A Schur complement for the transverse-field Ising model on a triangle with a tail

The bonds ⟨ij⟩ are 1–2, 1–3, 2–3, 3–4. With Pauli matrices, H = Σ J ZᵢZⱼ − Σ h Xᵢ. Enclose the lowest eigenvalue E₀ for
  (a) J = −2; h = 1
  (b) J = −1; h = 3
  (c) J = −1 on 1–2, −2 on 3–4 and 2 elsewhere; h = 3 on site 3, 2 on site 4 and 4 elsewhere

Bounds, including intermediate ones, are rounded outwards (lower ones down, upper ones up). Percentages come from the rounded numbers as printed.

(a) No off-diagonal element is positive, so by Perron–Frobenius some ground state is nonnegative and has every symmetry. Up to the site permutation (1 2), and flipping all spins, the amplitudes (with their weights) are ψ₁ on ↑↑↑↑ (2), ψ₂ on ↓↑↑↑ (4), ψ₃ on ↑↑↓↑ (2), ψ₄ on ↑↑↑↓ (2), ψ₅ on ↓↓↑↑ (2), ψ₆ on ↓↑↓↑ (4). The weight w counts the configurations that share an amplitude. H is symmetric for the squared norm Σ wψ², and ⟨H⟩ = Σ wψ(Hψ)/Σ wψ². On the amplitudes, H acts as
  (Hψ)₁ = −8ψ₁ − 2ψ₂ − ψ₃ − ψ₄
  (Hψ)₂ = −ψ₁ − ψ₅ − 2ψ₆
  (Hψ)₃ = −ψ₁ + 4ψ₃ − ψ₅ − 2ψ₆
  (Hψ)₄ = −ψ₁ − 4ψ₄ − ψ₅ − 2ψ₆
  (Hψ)₅ = −2ψ₂ − ψ₃ − ψ₄
  (Hψ)₆ = −2ψ₂ − ψ₃ − ψ₄ + 4ψ₆

Single out ψ₁, which has the lowest diagonal entry. Call its index a, and write Hₐₖ for the coefficient of ψₖ in (Hψ)ₐ. The block Q of the other amplitudes has no positive off-diagonal element. So for any positive vector u, it exceeds the diagonal matrix of the ratios dₖ = (Qu)ₖ/uₖ by a sum of squares. Eliminating those amplitudes then proves H ≥ E, if E is below every dₖ and Σₖ HₐₖHₖₐ/(dₖ − E) ≤ Hₐₐ − E. With u = (1, …, 1) the ratios are −3, 1, −7, −4, 0, and E = −8.95 passes:
  2/(−3 + 8.95) + 1/(1 + 8.95) + 1/(−7 + 8.95) ≤ 0.9495 ≤ −8 + 8.95 = 0.95.

With u = (2, 2, 4, 2, 1) the ratios are −2, 2, −5, −5, −6, and E = −8.67 passes:
  2/(−2 + 8.67) + 1/(2 + 8.67) + 1/(−5 + 8.67) ≤ 0.6661 ≤ −8 + 8.67 = 0.67.

For an upper bound, ψ = (23, 3, 2, 6, 2, 1) has Hψ = (−198, −27, −19, −51, −14, −10) and ⟨H⟩ = (−9108 − 324 − 76 − 612 − 56 − 40)/(1058 + 36 + 8 + 72 + 8 + 4) = −5108/593 ≤ −8.6138. Second-order perturbation theory, Hₐₐ − Σₖ HₐₖHₖₐ/(Hₖₖ − Hₐₐ), gives −8 − 1/4 − 1/12 − 1/4 ≈ −8.583, provably too high.

Hence −8.67 ≤ E₀ ≤ −8.6138, a gap of 9.2% of the trial energy's depth below the best unsymmetrized configuration (at −8). Numerically (uncertified) E₀ ≈ −8.6174, so the lower bound has 94% of the slack.

(b) Now
  (Hψ)₁ = −4ψ₁ − 6ψ₂ − 3ψ₃ − 3ψ₄
  (Hψ)₂ = −3ψ₁ − 3ψ₅ − 6ψ₆
  (Hψ)₃ = −3ψ₁ + 2ψ₃ − 3ψ₅ − 6ψ₆
  (Hψ)₄ = −3ψ₁ − 2ψ₄ − 3ψ₅ − 6ψ₆
  (Hψ)₅ = −6ψ₂ − 3ψ₃ − 3ψ₄
  (Hψ)₆ = −6ψ₂ − 3ψ₃ − 3ψ₄ + 2ψ₆

Single out ψ₁. With u = (1, …, 1) the ratios are −9, −7, −11, −12, −10, and E = −13.38 passes:
  18/(−9 + 13.38) + 9/(−7 + 13.38) + 9/(−11 + 13.38) ≤ 9.3018 ≤ −4 + 13.38 = 9.38.

For an upper bound, ψ = (9, 6, 5, 7, 6, 5) has Hψ = (−108, −75, −65, −89, −72, −62) and ⟨H⟩ = (−1944 − 1800 − 650 − 1246 − 864 − 1240)/(162 + 144 + 50 + 98 + 72 + 100) = −3872/313 ≤ −12.3706. Second-order perturbation theory gives −4 − 9/2 − 3/2 − 9/2 = −14.5, provably too low.

Hence −13.38 ≤ E₀ ≤ −12.3706, a gap of 12% of the trial energy's depth below the best unsymmetrized configuration (at −4). Numerically E₀ ≈ −12.3774, so the lower bound has over 99% of the slack.

(c) Now
  (Hψ)₁ = ψ₁ − 8ψ₂ − 3ψ₃ − 2ψ₄
  (Hψ)₂ = −4ψ₁ − ψ₂ − 4ψ₅ − 5ψ₆
  (Hψ)₃ = −3ψ₁ − 3ψ₃ − 2ψ₅ − 8ψ₆
  (Hψ)₄ = −2ψ₁ + 5ψ₄ − 3ψ₅ − 8ψ₆
  (Hψ)₅ = −8ψ₂ − 2ψ₃ − 3ψ₄ − 7ψ₅
  (Hψ)₆ = −5ψ₂ − 4ψ₃ − 4ψ₄ + 3ψ₆

Single out ψ₅. With u = (1, …, 1) the ratios are −12, −10, −14, −5, −10, and E = −15.77 passes:
  32/(−10 + 15.77) + 4/(−14 + 15.77) + 9/(−5 + 15.77) ≤ 8.6415 ≤ −7 + 15.77 = 8.77.

With u = (18, 22, 22, 14, 15) the ratios are −14, −169/22, −120/11, −43/7, −209/15, and E = −14.22 passes:
  32/(−169/22 + 14.22) + 4/(−120/11 + 14.22) + 9/(−43/7 + 14.22) ≤ 7.2168 ≤ −7 + 14.22 = 7.22.

For an upper bound, ψ = (5, 6, 6, 4, 10, 4) has Hψ = (−69, −86, −85, −52, −142, −58) and ⟨H⟩ = (−690 − 2064 − 1020 − 416 − 2840 − 928)/(50 + 144 + 72 + 32 + 200 + 64) = −3979/281 ≤ −14.1601. Second-order perturbation theory gives −7 − 16/3 − 1 − 3/4 ≈ −14.083, provably too high.

Hence −14.22 ≤ E₀ ≤ −14.1601, a gap of 0.84% of the trial energy's depth below the best unsymmetrized configuration (at −7). Numerically E₀ ≈ −14.1657, so the lower bound has 91% of the slack.